Anticommutation bounds for the Kitaev–Γ model on a 10-site fragment of the kagome lattice

With Pauli matrices X, Y, Z on 10 sites, H is the sum of
3XᵢXⱼ + YᵢZⱼ + ZᵢYⱼ on i–j = 1–3, 4–7, 5–6, 8–10
3YᵢYⱼ + XᵢZⱼ + ZᵢXⱼ on i–j = 2–6, 3–4, 5–8, 7–9
3ZᵢZⱼ + XᵢYⱼ + YᵢXⱼ on i–j = 3–7, 4–5, 6–8, 9–10
Bound its lowest eigenvalue E₀.

Bounds, including those on the stars' eigenvalues, are rounded outwards (lower ones down, upper ones up). Percentages come from the printed bounds.

The 36 terms alone give E₀ ≥ −12×3 − 24×1 = −60. If strings P anticommute in pairs, (Σ cP)² = Σ c². Split H into such groups, and add up their minima:
  3X₁X₃ + 3Y₃Y₄ + 3Z₃Z₇ ≥ −√27
  Y₁Z₃ + X₃Z₄ + Y₃X₇ ≥ −√3
  Z₁Y₃ ≥ −1
  3X₄X₇ + 3Y₇Y₉ ≥ −√18
  Y₄Z₇ + X₇Z₉ + X₃Y₇ ≥ −√3
  Z₄Y₇ + Z₃X₄ + Y₄X₅ ≥ −√3
  3X₅X₆ + 3Y₂Y₆ + 3Z₆Z₈ ≥ −√27
  Y₅Z₆ + Z₂X₆ + Y₆X₈ ≥ −√3
  Z₅Y₆ + X₅Z₈ + X₄Y₅ ≥ −√3
  3X₈X₁₀ + 3Z₉Z₁₀ ≥ −√18
  Y₈Z₁₀ + X₉Y₁₀ ≥ −√2
  Z₈Y₁₀ + Z₅X₈ + X₆Y₈ ≥ −√3
  X₂Z₆ ≥ −1
  3Y₅Y₈ + 3Z₄Z₅ ≥ −√18
  Z₇X₉ + Y₉X₁₀ ≥ −√2
So E₀ ≥ −2×√27 − 6×√3 − 2×1 − 3×√18 − 2×√2 ≥ −38.341.

Halving some terms between two groups does better:
  3X₁X₃ + 1.5Y₃Y₄ + 1.5Z₃Z₇ ≥ −√13.5
  Y₁Z₃ + X₃Z₄ + Y₃X₇ ≥ −√3
  Z₁Y₃ + 0.5Z₃X₄ + 0.5X₃Y₇ ≥ −√1.5
  1.5X₄X₇ + 1.5Y₃Y₄ + 1.5Z₄Z₅ ≥ −√6.75
  1.5X₄X₇ + 1.5Y₇Y₉ + 1.5Z₃Z₇ ≥ −√6.75
  Y₄Z₇ + X₇Z₉ + 0.5X₃Y₇ ≥ −1.5
  Z₄Y₇ + 0.5Z₃X₄ + Y₄X₅ ≥ −1.5
  1.5X₅X₆ + 3Y₂Y₆ + 1.5Z₆Z₈ ≥ −√13.5
  1.5X₅X₆ + 1.5Y₅Y₈ + 1.5Z₄Z₅ ≥ −√6.75
  Y₅Z₆ + Z₂X₆ + Y₆X₈ ≥ −√3
  0.5Z₅Y₆ + X₂Z₆ + 0.5X₆Y₈ ≥ −√1.5
  0.5Z₅Y₆ + X₅Z₈ + X₄Y₅ ≥ −1.5
  1.5X₈X₁₀ + 1.5Y₅Y₈ + 1.5Z₆Z₈ ≥ −√6.75
  1.5X₈X₁₀ + 1.5Z₉Z₁₀ ≥ −√4.5
  Y₈Z₁₀ + X₉Y₁₀ ≥ −√2
  Z₈Y₁₀ + Z₅X₈ + 0.5X₆Y₈ ≥ −1.5
  1.5Y₇Y₉ + 1.5Z₉Z₁₀ ≥ −√4.5
  Z₇X₉ + Y₉X₁₀ ≥ −√2
So E₀ ≥ −2×√13.5 − 2×√3 − 2×√1.5 − 4×√6.75 − 4×1.5 − 2×√4.5 − 2×√2 ≥ −36.726.

Or split H into stars, each with half of each of one site's bonds. Their lowest eigenvalues are at least −1.501 for {1,2}, −3.062 for {3…8} and −2.373 for {9,10}, so E₀ ≥ −26.12.

From above, take a stabilizer state with X₁X₃ = Y₁Z₃ = X₄X₇ = Y₈Z₁₀ = Y₂Y₆ = Z₂X₆ = Y₅Y₈ = X₇Z₉ = X₄Y₅ = −1. Then Z₉Z₁₀ = X₄X₇·Y₈Z₁₀·Y₅Y₈·X₇Z₉·X₄Y₅ = −1, Z₁Y₃ = X₁X₃·Y₁Z₃ = +1 (frustrated) and X₂Z₆ = Y₂Y₆·Z₂X₆ = +1 (frustrated). The other 24 terms average 0, as each anticommutes with one of these (Y₄Z₇ with X₇Z₉, Z₄Y₇ with X₇Z₉, X₅X₆ with Y₂Y₆, Y₅Z₆ with Y₂Y₆, Z₅Y₆ with Z₂X₆, X₈X₁₀ with Y₅Y₈, Z₈Y₁₀ with Y₅Y₈, Y₃Y₄ with X₁X₃, …). So E₀ ≤ −5×3 − 5×1 + 2×1 = −18.

Diagonalization certifies −22.67800 ≤ E₀ ≤ −22.67799. Relative to that upper bound, the groups are 62% off, the stars 15% and the stabilizer state 21%. A moment bound minimizes ⟨H⟩ requiring only ⟨O†O⟩ ≥ 0, for O in the span of 1 and:
  the 30 single Paulis (225 moments after symmetry): E₀ ≥ −52.501, 132% off
  the 36 terms, knowing only which anticommute (Lovász): E₀ ≥ −36.397, 60% off
  the terms, with their true products (504 moments): E₀ ≥ −25.332, 12% off
  + all strings on a site or bond (2111 moments, 2 s): E₀ ≥ −23.672, 4.4% off

Uncertified means of each type of term:
term | Lovász | last relaxation | a ground state
XX | −0.621 | −0.591 | −0.550
YZ | −0.621 | −0.229 | −0.309
ZY | −0.621 | −0.018 | 0.013
YY | −0.621 | −0.591 | −0.550
XZ | −0.621 | −0.217 | −0.279
ZX | −0.621 | −0.029 | −0.016
ZZ | −0.577 | −0.522 | −0.473
XY | −0.577 | −0.098 | −0.182
YX | −0.577 | −0.213 | −0.175